When does the finite-range well −ln(r)/√r first bind in the s wave? Pointwise and averaged bounds

Take H = −∇² − g v(r) (ħ = 1, mass ½) in the continuum in three dimensions, with v(r) = −ln(r)/√r for r < 1 and v = 0 beyond. Bound states with ℓ = 0 appear at g = g₁, g₂, …. Write the radial function at zero energy as f, and bound g₁ by iterating from f₀ = 1. Compare the start 1 − r/2, and the case of ℓ = 1.

Bounds are rounded outwards (lower ones down, upper ones up), and Temple's parameter ρ is rounded down. Errors and gaps come from the printed numbers.

Let h = Gf be the bounded solution of −h″ − 2h′/r = v f on r ≤ 1 with h′(1) = −h(1), which joins on to the radial function 1/r outside. G has a positive kernel and eigenvalues 1/gⱼ, so g₁ lies between the extremes of f/Gf for any positive f (Collatz–Wielandt). Put fₙ₊₁ = Gfₙ.

v f₀ = −ln(r)/√r
f₁ = 4/9 − 64r^(3/2)/225 + 4r^(3/2) ln(r)/15
f₀/f₁ has its minimum 1/(4/9) = 9/4 = 2.25 at r = 0, and has its maximum 1/(4/25) = 25/4 = 6.25 at r = 1.
v f₁ = −4 ln(r)/(9√r) + 64r ln(r)/225 − 4r ln²(r)/15
f₂ = 296/2025 − 256r^(3/2)/2025 + 16r^(3/2) ln(r)/135 + 409r³/16200 − 67r³ ln(r)/1350 + r³ ln²(r)/45
f₁/f₂ has its minimum (4/9)/(296/2025) = 225/74 ≈ 3.0405 at r = 0, and has its maximum (4/25)/(9/200) = 32/9 ≈ 3.5556 at r = 1.
v f₂ = −296 ln(r)/(2025√r) + 256r ln(r)/2025 − 16r ln²(r)/135 − 409r^(5/2) ln(r)/16200 + 67r^(5/2) ln²(r)/1350 − r^(5/2) ln³(r)/45
f₃ = 1633/36450 − 18944r^(3/2)/455625 + 1184r^(3/2) ln(r)/30375 + 409r³/36450 − 134r³ ln(r)/6075 + 4r³ ln²(r)/405 − 289316r^(9/2)/266832225 + 17801r^(9/2) ln(r)/5390550 − 758r^(9/2) ln²(r)/245025 + 4r^(9/2) ln³(r)/4455
f₂/f₃ has its minimum (296/2025)/(1633/36450) = 5328/1633 ≈ 3.2627 at r = 0, and has its maximum (9/200)/(122249/9150625) = 3294225/977992 ≈ 3.3684 at r = 1. Then f₄ is found in the same way, but not written out.

G is symmetric, so aᵢ₊ⱼ = ∫₀¹ r² v fᵢ fⱼ dr depends only on i + j, and each aₖ/aₖ₊₁ is a Rayleigh quotient above g₁.
a₀ = 4/25 = 0.16
a₁ = 16/225 − 4/225 − 1/120 = 9/200 = 0.045, a₀/a₁ = 32/9 ≈ 3.555556
a₂ = 1184/50625 − 16/2025 − 1/270 + 409/490050 + 536/898425 + 32/219615 = 122249/9150625 ≈ 0.01335963, a₁/a₂ = 3294225/977992 ≈ 3.368356
a₃ ≈ 0.0040018969, a₂/a₃ ≈ 3.338325
a₄ ≈ 0.0012008049, a₃/a₄ ≈ 3.332679

Temple's inequality needs a number ρ ≤ g₂. Here Tr G = ∫₀¹ r v dr = 4/9 ≈ 0.44444, so g₁ ≤ a₁/a₂ ≤ 3.369 gives g₂ ≥ 1/(4/9 − 1/3.369) ≥ 6.77. With ρ = 6.77, g₁ ≥ (ρaₖ₊₁ − aₖ)/(ρaₖ₊₂ − aₖ₊₁) if the numerator is positive, and k = 0 gives about 0.144650/0.0454447. The row for fₙ gives the extremes of fₙ₋₁/fₙ, and then Temple's lower and Rayleigh's upper bound from the unrounded moments up to a₂ₙ, each pair with its relative gap.

iterate | least ratio | greatest | gap/g₁ | Temple | Rayleigh | gap/g₁
f₁ | 2.25 | 6.25 | 120% | 3.18 | 3.369 | 5.7%
f₂ | 3.04 | 3.56 | 16% | 3.3272 | 3.3327 | 0.17%
f₃ | 3.262 | 3.369 | 3.2% | 3.33112 | 3.331338 | 0.0065%
f₄ | 3.316 | 3.3384 | 0.67% | 3.3312741 | 3.3312831 | 0.00027%

A validated node count gives 3.33128071 < g₁ < 3.33128072, and g₂ ≈ 16.36. Measured from the middle of that interval, the last step divided the least ratio's error by 4.5 and Rayleigh's by 24. Knowing g₂ ≥ 16.3 would raise Temple's bound at f₂ to 3.331227, and cut its error from 0.12% to 0.0016%.

Starting instead from f₀ = 1 − r/2:
v f₀ = −ln(r)/√r + √r ln(r)/2
f₁ = 82/225 − 64r^(3/2)/225 + 4r^(3/2) ln(r)/15 + 48r^(5/2)/1225 − 2r^(5/2) ln(r)/35
f₀/f₁ has an interior minimum just above 2.74 at r ≈ 0.0074, and has its maximum (1/2)/(146/1225) = 1225/292 ≈ 4.1952 at r = 1.
v f₁ = −82 ln(r)/(225√r) + 64r ln(r)/225 − 4r ln²(r)/15 − 48r² ln(r)/1225 + 2r² ln²(r)/35
f₂ = 182339/1587600 − 5248r^(3/2)/50625 + 328r^(3/2) ln(r)/3375 + 409r³/16200 − 67r³ ln(r)/1350 + r³ ln²(r)/45 − 859r⁴/490000 + 111r⁴ ln(r)/24500 − r⁴ ln²(r)/350
f₁/f₂ has its minimum (82/225)/(182339/1587600) = 578592/182339 ≈ 3.1732 at r = 0, and has its maximum (146/1225)/(8497/245000) = 29200/8497 ≈ 3.4365 at r = 1.
a₀ = 4/25 − 4/49 + 1/81 = 9001/99225 ≈ 0.09071303
a₁ = 328/5625 − 164/11025 − 4/225 − 1/120 + 16/2205 + 8/2625 − 2/3675 − 1/3780 = 177413/6615000 ≈ 0.02681980, a₀/a₁ = 1800200/532239 ≈ 3.382315
a₂ ≈ 0.008028210, a₁/a₂ ≈ 3.340695
So a₁/a₂ gives g₁ ≤ 3.3407, an error of 0.28% instead of 1.1%, and f₁/f₂ lies between 3.17 and 3.44, a gap of 8.1% instead of 16%.

For ℓ = 1, the radial function is r f, −h″ − 4h′/r = v f with h′(1) = −3h(1), and aᵢ₊ⱼ = ∫₀¹ r⁴ v fᵢ fⱼ dr. From f₀ = 1:
v f₀ = −ln(r)/√r
f₁ = 4/27 − 32r^(3/2)/243 + 4r^(3/2) ln(r)/27
f₀/f₁ has its minimum 1/(4/27) = 27/4 = 6.75 at r = 0, and has its maximum 1/(4/243) = 243/4 = 60.75 at r = 1.
v f₁ = −4 ln(r)/(27√r) + 32r ln(r)/243 − 4r ln²(r)/27
f₂ = 88/6561 − 128r^(3/2)/6561 + 16r^(3/2) ln(r)/729 + 5r³/729 − 34r³ ln(r)/2187 + 2r³ ln²(r)/243
f₁/f₂ has its minimum (4/27)/(88/6561) = 243/22 ≈ 11.045 at r = 0, and has its maximum (4/243)/(5/6561) = 108/5 = 21.6 at r = 1.
a₀ = 4/81 ≈ 0.04938272
a₁ = 16/2187 − 8/2187 − 1/729 = 5/2187 ≈ 0.002286237, a₀/a₁ = 108/5 = 21.6
a₂ = 352/531441 − 32/59049 − 4/19683 + 4/32805 + 544/7381125 + 64/4100625 = 42664/332150625 ≈ 0.0001284477, a₁/a₂ = 759375/42664 ≈ 17.79896
a₃ ≈ 7.662678×10⁻⁶, a₂/a₃ = 3887757/231928 ≈ 16.76278
a₄ ≈ 4.671841×10⁻⁷, a₃/a₄ ≈ 16.40184
Tr G² = 32/6561 ≈ 0.0048773 and g₁ ≤ a₁/a₂ ≤ 17.8 allow ρ = 24.1. Temple's quotient at f₂ is about 0.0000562228/(3.59646×10⁻⁶), so the moments give 15.63 ≤ g₁ ≤ 16.41, while f₁/f₂ lies between 11.0 and 21.6. These gaps are 4.8% and 66% of the node count's g₁ ≈ 16.17.